Weighted clusters for the spin-1 bilinear-biquadratic model on the ruby lattice with centred triangles, J = (1, 1, 1), b = 0.5

Spins 1 sit on the infinite ruby lattice with centred triangles. Its 2D cell has eight sites (A1 to A6, B1, B2), and A6(0,1) is A6 shifted by (0,1) cells. Each cell's 18 bonds form three symmetry classes:
class 1, J₁ = 1: A1–A2, A1–A5, A2–A5, A3–A4, A3–A6, A4–A6 (making triangles)
class 2, J₂ = 1: A1–A3, A1–A6(0,1), A2–A3(1,0), A2–A4(0,1), A4–A5, A5–A6(1,0) (making hexagons)
class 3, J₃ = 1: A1–B2, A2–B2, A3–B1, A4–B1, A5–B2, A6–B1 (spokes, making three-arm stars)
H = Σ J [Sᵢ·Sⱼ + b (Sᵢ·Sⱼ)²] counts each bond once, with b = 0.5 and ħ = 1. Bound the ground-state energy per site, e.

Bounds are rounded outwards (lower ones down, upper ones up), and a tiny safety margin can shift even round values. Gaps and percentages come from the printed numbers.

Let c₁, c₂, c₃ be the means of ⟨S·S⟩ over each class and q₁, q₂, q₃ those of ⟨(S·S)²⟩ over each class. Then e = 0.75 c₁ + 0.75 c₂ + 0.75 c₃ + 0.375 q₁ + 0.375 q₂ + 0.375 q₃. One bond has S·S = −2, −1, 1 at total spin 0, 1, 2, with levels 0, −0.5, 1.5. Term by term, e ≥ −(9/4) × 0.5 = −1.1250.

Any state bounds e from above. These repeat a unit along the given cell vectors, perhaps with commuting or disjoint gates on top, so that interval arithmetic can evaluate them on the infinite lattice.
optimized unit | repeated by | e ≤
24 unentangled spins | (1,1) (1,−2) | 0.5834
three 8-site clusters | (1,1) (1,−2) | 0.3309
three 8-site clusters joined by six 3-site gates | (1,1) (1,−2) | 0.2745

For Anderson's cluster bound, spread one cell's total couplings, 6 for c₁, 6 for c₂, 6 for c₃, 3 for q₁, 3 for q₂ and 3 for q₃, over the matching terms in a cluster, to make an operator W. Averaged over its symmetry copies, ⟨W⟩ = 8e in the ground state, so e ≥ λ/8 for its lowest eigenvalue λ. The weights can be tuned, and other terms added with weights that cancel over equivalent places, since neither changes that average. These are five of 35 clusters tried with tuned weights, each the best trade-off of bound and simplicity in its size range, except IV, picked as a weaker contrast:
I, A1 with its five neighbours: A1, B2, A2, A5, A3, A6(0,1)
II, A1 with three of its five neighbours and three further sites: A1, B2, A2, A5, A3(1,0), A6(1,0), B1(1,0)
III, A1 with three of its five neighbours and four further sites: A1, B2, A2, A5, A3(1,0), A6(1,0), A4, A4(0,1)
IV, a square with four of its eight neighbours: A1, A3, A4, A5, B1, B2, A2, A6
V, B1 with its three neighbours and six further sites: B1, A3, A4, A6, A1, A5, A1(0,−1), A2(−1,0), A2(0,−1), A5(−1,0)

The table has certified lower bounds on e, with the number of free weights in brackets. The gap is from a row's best bound to the best trial state's energy, relative to 1.2255, that state's depth below the infinite-temperature energy 1.5.
cluster | sites | bonds by class | equal weights | tuned weights | added pair terms | added four-site terms | gap | seconds
I | 6 | 3+2+3 | −0.2501 | 0.0639 (4) | none free | 0.0639 (5) | 17% | 0.2
II | 7 | 4+2+5 | −0.1138 | −0.0054 (8) | −0.0019 (10) | 0.0019 (19) | 22% | 0.5
III | 8 | 4+4+3 | −0.0966 | 0.0980 (8) | 0.1018 (14) | 0.1092 (34) | 13% | 2
IV | 8 | 6+2+6 | −0.0411 | 0.0168 (4) | none free | 0.0171 (5) | 21% | 0.6
V | 10 | 6+6+3 | −0.1542 | 0.1186 (2) | none free | not run | 13% | 16
On V, tuned weights close 64% of the gap from −0.1542 and added pair terms none. The 6 sites of I beat the 7 of II by 0.062.

Number the sites of V from 1 to 10. Each row's terms share its weight evenly.
for | terms | equal weight | mean in a ground state of that W | tuned weight
c₁ | 2–3, 2–4, 3–4 | 3 | −0.050 | 5.855
c₁ | 5–6, 7–9, 8–10 | 3 | −1.216 | 0.145
c₂ | 2–5, 2–8, 3–6, 3–9, 4–7, 4–10 | 6 | −0.966 | 6
c₃ | 1–2, 1–3, 1–4 | 6 | −0.840 | 6
q₁ | 2–3, 2–4, 3–4 | 1.5 | 1.226 | 2.558
q₁ | 5–6, 7–9, 8–10 | 1.5 | 1.737 | 0.442
q₂ | 2–5, 2–8, 3–6, 3–9, 4–7, 4–10 | 3 | 1.651 | 3
q₃ | 1–2, 1–3, 1–4 | 3 | 1.335 | 3
Equal weights let c₁ be −1.216 on 5–6 but −0.050 on the equivalent 2–3. Tuning gives these two terms the weights 0.048 and 2.0, and both means become −0.281 in a mixture of the tuned W's lowest states. For total Sᶻ = 0, 1, 2, 3, 4, W's lowest levels are 0.9489, 0.9489, 1.0351, 1.1961, 1.3704, and no other sector goes below the least of them. With these rounded weights, interval Cholesky factorization proves W ≥ 0.9488, so e ≥ 0.1186.

So 0.1186 ≤ e ≤ 0.2745, which is 0.3089 to 0.4648 below the unentangled state's 0.5834. Diagonalizing 8 sites with periods (1,0) (0,1) gives an uncertified 0.2335.
uncertified mean | optimum of cluster V | best trial state | difference × coefficient in e
c₁ | −0.2814 | −0.3626 | −0.0609
c₂ | −0.8852 | −0.9202 | −0.0263
c₃ | −0.6687 | −0.6035 | 0.0489
q₁ | 1.3390 | 1.3656 | 0.0100
q₂ | 1.4725 | 1.8072 | 0.1255
q₃ | 1.1755 | 1.3317 | 0.0586
The last column adds up to 0.1558, which differs from cluster V's gap of 0.1559 owing to rounding.

Retuning cluster III, without added terms, at other values of b gives these bounds, beside some of its uncertified means:
b | e ≥ | q₁ | q₂ | q₃
−0.1 | −2.2038 | 1.69 | 2.42 | 1.90
0.1 | −1.3380 | 1.54 | 2.35 | 1.62
0.3 | −0.5593 | 1.39 | 2.09 | 1.36
0.7 | 0.6644 | 1.28 | 1.21 | 1.15
0.9 | 1.1995 | 1.26 | 1.13 | 1.13
1.3 | 2.2314 | 1.24 | 1.04 | 1.09
Used as a trial state at another b, the original ground state has energy e + (0.75 q₁ + 0.75 q₂ + 0.75 q₃)(b − 0.5), which can't be below that row's bound. Since e ≤ 0.2745, b = 1.3 gives 0.75 q₁ + 0.75 q₂ + 0.75 q₃ ≥ (2.2314 − 0.2745)/0.8 ≥ 2.446 and b = 0.1 gives 0.75 q₁ + 0.75 q₂ + 0.75 q₃ ≤ (−1.3380 − 0.2745)/(−0.4) ≤ 4.032.